Charge transfer with three strictly correlated electrons on 8 sites of a square lattice

A finite lattice model has three electrons, at most two per site. The sites are A (0,0), B (1,0), C (0,1), D (1,1), E (2,1), F (0,2), G (1,2), H (2,2):

  A B
  C D E
  F G H

The screened pair energy 100 exp(−r/2)/r is rounded to w = 61, 35, 18, 15, 9 at squared distances r² = 1, 2, 4, 5, 8. A pair on one site has w = 120. For 0 ≤ x ≤ 0.7 the mean occupations are ρ = A x, B 0.2, C 0.4, D 0.3, E 0.3, F 0.6, G 0.5, H 0.7 − x. A plan is a mixture of configurations (lists of occupied sites) with these means, and V(x) is the least mean repulsion of any plan.

The pair energies are
    A   B   C   D   E   F   G   H
A 120  61  61  35  15  18  15   9
B     120  35  61  35  15  18  15
C         120  61  18  61  35  15
D             120  61  35  61  35
E                 120  15  35  61
F                     120  61  18
G                         120  61
H                             120

Lower bounds. For a potential u on the sites, let c be the least of repulsion minus summed u over the 112 configurations. Averaging over a plan gives V(x) ≥ c + Σ u_i ρ_i(x), a line of slope u_A − u_H. Each u below is optimal at the stated x, and a configuration that attains c is in brackets.
1. At x = 0, u = (0, 3, 43, 43, 20, 66, 89, 43) has c = 45 − 109 = −64 (AFH) and Σuρ = 150.9 − 43x, so V ≥ 86.9 − 43x.
2. At x = 0.7, u = (26, 3, 49, 43, 3, 32, 49, 0) has c = 111 − 124 = −13 (ACG) and Σuρ = 77.7 + 26x, so V ≥ 64.7 + 26x.
3. Lines 1 and 2 cross at x ≈ 0.32, where u = (0, 3, 23, 43, 3, 29, 46, 0) has c = 88 − 72 = 16 (ADF) and Σuρ = 64, so V ≥ 80.
4. Lines 1 and 3 cross at x ≈ 0.16, where u = (0, 3, 26, 43, 3, 32, 72, 26) has c = 45 − 58 = −13 (AFH) and Σuρ = 98.2 − 26x, so V ≥ 85.2 − 26x.
5. Lines 2 and 3 cross at x ≈ 0.59, where u = (3, 3, 26, 43, 3, 32, 49, 0) has c = 88 − 78 = 10 (ADF) and Σuρ = 68.5 + 3x, so V ≥ 78.5 + 3x.

Upper bounds. At both ends, and wherever the highest line changes, a plan attains it:
x = 0: 0.3 DFH + 0.2 BFH + 0.2 CEG + 0.2 CGH + 0.1 EFG costs 0.3·88 + 0.2·48 + 0.2·88 + 0.2·111 + 0.1·111 = 86.9.
Lines 1 and 4, x = 1.7/17 = 0.1: 0.3 CEG + 0.3 DFH + 0.1 AFH + 0.1 BFG + 0.1 BFH + 0.1 CGH costs 0.3·88 + 0.3·88 + 0.1·45 + 0.1·94 + 0.1·48 + 0.1·111 = 82.6.
Lines 4 and 3, x = 5.2/26 = 0.2: 0.3 CEG + 0.3 DFH + 0.2 AFH + 0.1 BCG + 0.1 BFG costs 0.3·88 + 0.3·88 + 0.2·45 + 0.1·88 + 0.1·94 = 80.
Lines 3 and 5, x = 1.5/3 = 0.5: 0.3 ADF + 0.3 CEG + 0.2 AFH + 0.1 BCG + 0.1 BFG costs 0.3·88 + 0.3·88 + 0.2·45 + 0.1·88 + 0.1·94 = 80.
Lines 5 and 2, x = 13.8/23 = 0.6: 0.3 ADF + 0.2 BCG + 0.2 CEG + 0.1 AEF + 0.1 AFG + 0.1 AFH costs 0.3·88 + 0.2·88 + 0.2·88 + 0.1·48 + 0.1·94 + 0.1·45 = 80.3.
x = 0.7: 0.3 ADF + 0.2 AEF + 0.2 BCG + 0.1 ACG + 0.1 AFG + 0.1 CEG costs 0.3·88 + 0.2·48 + 0.2·88 + 0.1·111 + 0.1·94 + 0.1·88 = 82.9.
Mixing neighbouring plans attains it in between, so V is exact throughout. Its greatest sag below its end-to-end chord is 5.76, and relative to that the largest gap was 120% with 2 lines, 18% with 3 and 4.6% with 4.

At a kink two potentials are optimal, so their difference stops a combination of counts n from fluctuating:
x | slope | in every optimal plan
0.1 | −43 → −26 | n(ABD) − n(F) = 0
0.2 | −26 → 0 | 26n(GH) + 3n(CF) = 29
0.5 | 0 → 3 | n(ACFG) = 2
0.6 | 3 → 26 | n(AC) = 1
For any bias b between −26 and 0, V(x) − bx is least at x = 0.2.